Testing a local energy with a kink for a quartic potential on the line

(a) A particle on the line has H = −d²/dx² + V with V = 2x⁴ − x²/4 − |x|/2 (ħ²/2m = 1). E₀ is its lowest energy. It is claimed that ξ = exp(3|x|/2 − 37x²/20 + 3|x|³/10) has Hξ/ξ ≥ C = 29/20 for x ≠ 0, and hence that E₀ ≥ C. Check the argument and its conclusion.
(b) As in (a), with V = 4x⁴ − x²/4 − |x|/2, ξ = exp(3|x|/2 − 13x²/6 + 17|x|³/36) and C = 2.
(c) As in (a), with V = 9x⁴ − x²/4 − |x|/2, ξ = exp(3|x|/2 − 13x²/5 + 8|x|³/15) and C = 11/4.

Bounds are rounded outwards (lower ones down, upper ones up). Gaps and percentages come from the rounded numbers as printed.

(a) The ground state has no node, so work among even states. By symmetry all formulas are written for x > 0.

With W = −ξ′/ξ = −9x²/10 + 37x/10 − 3/2 and U = V + W′ − W²,
  W′ = 37/10 − 9x/5 and W² = 81x⁴/100 − 333x³/50 + 1639x²/100 − 111x/10 + 9/4
  U = 119x⁴/100 + 333x³/50 − 416x²/25 + 44x/5 + 29/20
  U − 29/20 = 119x⁴/100 + 333x³/50 − 416x²/25 + 44x/5 = x(x − 1)²(119x/100 + 2991/400) + (25/16)x(x − 23/25)² ≥ 0
so the premise is right. But W jumps from 3/2 to −3/2 at the origin, which adds −3δ(x) to U. The argument proves only H + 3δ(x) ≥ 29/20.

The state ψ = e^(−a²x²/2) has ⟨xⁿ⁺²⟩/⟨xⁿ⟩ = (n + 1)/(2a²) and ⟨x⟩ = 1/(√π·a), and kinetic energy a²/2. So ⟨H⟩ = a²/2 + 3/(2a⁴) − 1/(8a²) − 1/(2√π·a), which has a minimum near a = 1.31, and a = 4/3 gives E₀ ≤ 8/9 + 243/512 − 9/128 − 3/(8√π) < 1.082. That is less than C, so the conclusion is false.

A valid lower bound. For real W(x), integrating ‖ψ′ + Wψ‖² by parts gives H = A†A + U, with A = d/dx + W and U = V + W′ − W² (W(0) = 0 leaves no boundary term). As A†A ≥ 0, E₀ ≥ inf U, and a number lies under U if the difference can be written with no negative term. With W = bx² + ax, U = (2 − b²)x⁴ − 2abx³ − (a² + 1/4)x² + (2b − 1/2)x + a, and inf U is largest near a = 0.907 and b = 0.685. For W = 7x²/10 + 9x/10,
  W′ = 7x/5 + 9/10 and W² = 49x⁴/100 + 63x³/50 + 81x²/100
  U = 151x⁴/100 − 63x³/50 − 53x²/50 + 9x/10 + 9/10
  U − 9/10 = 151x⁴/100 − 63x³/50 − 53x²/50 + 9x/10 = x(x − 4/5)²(151x/100 + 6647/9000) + (3757/9000)x(x − 86/85)² ≥ 0
so E₀ ≥ 9/10 = 0.9.

So 0.900 ≤ E₀ ≤ 1.082, a gap of 15% of the zero-point energy (1.23). Numerically (uncertified) E₀ ≈ 1.0391. On the same scale the lower bound misses it by 11%, and the upper by 3.5%. C = 1.45 lies above the numerical E₀ by 33% of that scale.

(b) With W = −ξ′/ξ = −17x²/12 + 13x/3 − 3/2 and U = V + W′ − W²,
  W′ = 13/3 − 17x/6 and W² = 289x⁴/144 − 221x³/18 + 829x²/36 − 13x + 9/4
  U = 287x⁴/144 + 221x³/18 − 419x²/18 + 29x/3 + 25/12
  U − 2 = x(x − 4/5)²(287x/144 + 232/15) + (29/150)(x − 3/5)² + 103/7500 ≥ 0
so the premise is right. But W jumps from 3/2 to −3/2 at the origin, which adds −3δ(x) to U. The argument proves only H + 3δ(x) ≥ 2.

The state ψ = e^(−a²x²/2) has ⟨xⁿ⁺²⟩/⟨xⁿ⟩ = (n + 1)/(2a²) and ⟨x⟩ = 1/(√π·a), and kinetic energy a²/2. So ⟨H⟩ = a²/2 + 3/a⁴ − 1/(8a²) − 1/(2√π·a), which has a minimum near a = 1.48, and a = 3/2 gives E₀ ≤ 9/8 + 16/27 − 1/18 − 1/(3√π) < 1.474. That is less than C, so the conclusion is false.

A valid lower bound. With W = bx² + ax, U = (4 − b²)x⁴ − 2abx³ − (a² + 1/4)x² + (2b − 1/2)x + a, and inf U is largest near a = 1.26 and b = 0.888. For W = 3x²/4 + 5x/4,
  W′ = 3x/2 + 5/4 and W² = 9x⁴/16 + 15x³/8 + 25x²/16
  U = 55x⁴/16 − 15x³/8 − 29x²/16 + x + 5/4
  U − 29/24 = 55x⁴/16 − 15x³/8 − 29x²/16 + x + 1/24 = (x − 2/3)²(55x²/16 + 65x/24 + 5/144) + (17/72)(x − 1/3)² ≥ 0
so E₀ ≥ 29/24 > 1.208.

So 1.208 ≤ E₀ ≤ 1.474, a gap of 17% of the zero-point energy (1.57). Numerically (uncertified) E₀ ≈ 1.4282. On the same scale the lower bound misses it by 14%, and the upper by 2.9%. C = 2 lies above the numerical E₀ by 36% of that scale.

(c) With W = −ξ′/ξ = −8x²/5 + 26x/5 − 3/2 and U = V + W′ − W²,
  W′ = 26/5 − 16x/5 and W² = 64x⁴/25 − 416x³/25 + 796x²/25 − 78x/5 + 9/4
  U = 161x⁴/25 + 416x³/25 − 3209x²/100 + 119x/10 + 59/20
  U − 11/4 = x(x − 7/10)²(161x/25 + 3207/125) + (841/1250)(x − 1/2)² + 17x/12500 + 159/5000 ≥ 0
so the premise is right. But W jumps from 3/2 to −3/2 at the origin, which adds −3δ(x) to U. The argument proves only H + 3δ(x) ≥ 11/4.

The state ψ = e^(−a²x²/2) has ⟨xⁿ⁺²⟩/⟨xⁿ⟩ = (n + 1)/(2a²) and ⟨x⟩ = 1/(√π·a), and kinetic energy a²/2. So ⟨H⟩ = a²/2 + 27/(4a⁴) − 1/(8a²) − 1/(2√π·a), which has a minimum near a = 1.71, and a = 5/3 gives E₀ ≤ 25/18 + 2187/2500 − 9/200 − 3/(10√π) < 2.050. That is less than C, so the conclusion is false.

A valid lower bound. With W = bx² + ax, U = (9 − b²)x⁴ − 2abx³ − (a² + 1/4)x² + (2b − 1/2)x + a, and inf U is largest near a = 1.76 and b = 1.24. For W = 11x²/8 + 7x/4,
  W′ = 11x/4 + 7/4 and W² = 121x⁴/64 + 77x³/16 + 49x²/16
  U = 455x⁴/64 − 77x³/16 − 53x²/16 + 9x/4 + 7/4
  U − 7/4 = 455x⁴/64 − 77x³/16 − 53x²/16 + 9x/4 = x(x − 2/3)²(455x/64 + 8/3) + 2x(x − 35/48)² + 5x/3456 ≥ 0
so E₀ ≥ 7/4 = 1.75.

So 1.750 ≤ E₀ ≤ 2.050, a gap of 14% of the zero-point energy (2.10). Numerically (uncertified) E₀ ≈ 1.9907. On the same scale the lower bound misses it by 11%, and the upper by 2.8%. C = 2.75 lies above the numerical E₀ by 36% of that scale.